An infinite doubly bridged ribbon of HgBr₂, with a cell of 7.4 bohr and model ions

The chain runs along x with period a = 7.4 bohr, and each cell holds Hg at (0, 0, 0) and Br at ±(1/2, 3.6, 0), given as (x/a, y, z) with y and z in bohr. The atoms are clamped model ions, with Z = 2, r_c = 1 for Hg, and Z = 7, r_c = 0.8 for Br. They repel as point charges, and attract an electron by −Z[erf(2r/r_c + 2) + erf(2r/r_c − 2)]/2r. Electrons, N = 16 per cell, move in all of three-dimensional space with kinetic energy p²/2 and repulsion 1/r (atomic units). Bound the ground-state energy per cell, e, in the limit of long periodic supercells.

Bounds are rounded outwards (lower ones down, upper ones up). Gaps and percentages come from the printed numbers.

From below. Replace the repulsion by erf(r/s)/r with s = 1.4, which is smaller and has a positive Fourier transform. Its energy then lies above its tangent at any reference charge (Onsager). Neutralize each ion by Gaussian clouds ∝ exp(−r²/w²), with the charges Hg 2 (w = 3.1); Br 7 (w = 1.6). The electrons become independent, and a cloud of charge q adds q erf(r/√(w² + s²))/r to its ion's potential, which makes it short-ranged:

r | 0.4 | 0.8 | 2 | 3 | 4
Hg | 0.44 | −0.063 | −0.40 | −0.14 | −0.048
Br | 2.3 | −0.83 | −0.64 | −0.11 | −0.014

The constants per cell are −N/(s√π) = −6.448 for the electrons' self-energy, −21.270 for the clouds', and 0.579 from the leftover repulsions Σqq′ erfc(d/√(w² + w′² + s²))/d between sites at distance d. They come from these pairs, at unrounded d:

pair | d | number per cell | energy
Hg–Br | 5.162 | 4 | 0.565
Hg–Hg | 7.400 | 1 | 0.012
Br–Br | 7.400 | 2 | 0.001
others | – | – | 0.0009

Neumann walls can only lower the levels, so cut space at a centred tube of cross-section 17 × 12. Outside it the potential exceeds −0.0045, so nothing there lies below the Fermi level, −0.169. Each screened ion's potential is negative from the walls on, so adding its mirror images lowers the potential inside and makes it periodic. Those bands are certified with 4508 cosine and plane waves, where a Schur complement for the others costs 0.025, and on 15 k-points, where concavity in k costs 0.0064. With both allowances they sum to at least −5.134, and the occupied ones, with all but the farthest waves' part of that complement, are:

band | parity | near k = 0 | sampled range | electrons | energy
1 | even in y, even in z | −0.688 | −0.688 to −0.684 | 2 | −1.372
2 | odd in y, even in z | −0.684 | −0.684 to −0.680 | 2 | −1.364
3 | even in y, even in z | −0.249 | −0.258 to −0.247 | 2 | −0.501
4 | odd in y, even in z | −0.186 | −0.225 to −0.186 | 2 | −0.406
5 | even in y, even in z | −0.182 | −0.219 to −0.182 | 2 | −0.412
6 | even in y, odd in z | −0.188 | −0.188 to −0.176 | 2 | −0.365
7 | odd in y, even in z | −0.173 | −0.183 to −0.173 | 2 | −0.357
8 | odd in y, odd in z | −0.178 | −0.178 to −0.169 | 2 | −0.348
The energies total −5.125. Concavity, the farthest waves and rounding take off another 0.009.

From above. Take Bloch orbitals that vanish on the walls (3989 waves, periodic parts frozen around each of 5 k-points). Confining the electric field to the tube can only raise its energy (Thomson), which bounds the electrostatics by an Ewald sum over mirror images, whose cores only repel. The freezing damps exchange at separation r by no more than a factor 1 − (r/20)², and what lies beyond is negative and dropped.

trial state | kinetic | ions and Hartree ≤ | exchange ≤ | e ≤ | time
unpolarized | 8.845 | −31.208 | −5.043 | −27.40 | 7 s

The lower bound depends on the clouds as follows, each with its own s. The sums list the three constants in the order above, and gaps are relative to the trial state's exchange energy.

clouds | s | constants + bands | e ≥ | gap to −27.40, over 5.043 | time
points (w = 0) | 2.3 | −3.925 − 25.021 + 0.016 − 6.774 | −35.71 | 165% | 7 s
Hg 2 (w = 3.1); Br 7 (w = 1.6) | 1.4 | −6.448 − 21.270 + 0.579 − 5.134 | −32.28 | 97% | 8 s

At fixed clouds, s trades two losses, measured here in the best trial state: the dropped repulsion erfc(r/s)/r, mirror images included, and the energy of the density's fluctuations about its mean.

s | dropped repulsion | fluctuations | constants + bands | e ≥
0.63 | 0.423 | 9.66 | −14.329 − 24.049 + 0.438 − 1.263 | −39.21
0.98 | 1.02 | 4.94 | −9.211 − 22.925 + 0.488 − 2.191 | −33.84
1.4 | 2.03 | 2.67 | −6.448 − 21.270 + 0.579 − 5.134 | −32.28
1.8 | 3.20 | 1.66 | −5.015 − 19.599 + 0.704 − 8.878 | −32.79
2.1 | 4.14 | 1.22 | −4.299 − 18.375 + 0.825 − 11.856 | −33.71

The walls can also be moved in. The spreads are the electrons' uncertified rms y and z.

tube | potential outside ≥ | e ≥ (Neumann) | spread | e ≤ (Dirichlet) | spread
13 × 8 | −0.14 | −32.56 | 3.73, 1.30 | −27.04 | 3.54, 1.20
15 × 10 | −0.018 | −32.32 | 3.67, 1.28 | −27.35 | 3.61, 1.26
17 × 12 | −0.0045 | −32.28 | 3.65, 1.26 | −27.40 | 3.63, 1.28

So −32.28 ≤ e ≤ −27.40, a gap of 0.305 per electron. Per cell it is 97% of the trial exchange energy and 18% of the upper bound's size. Narrowing the tube to 13 × 8 costs 0.28 below and 0.36 above. At s = 1.4 the two losses make up 41.6% and 54.7% of the gap, and the band sum's allowances 0.6%, which leaves 3.1% for the rest.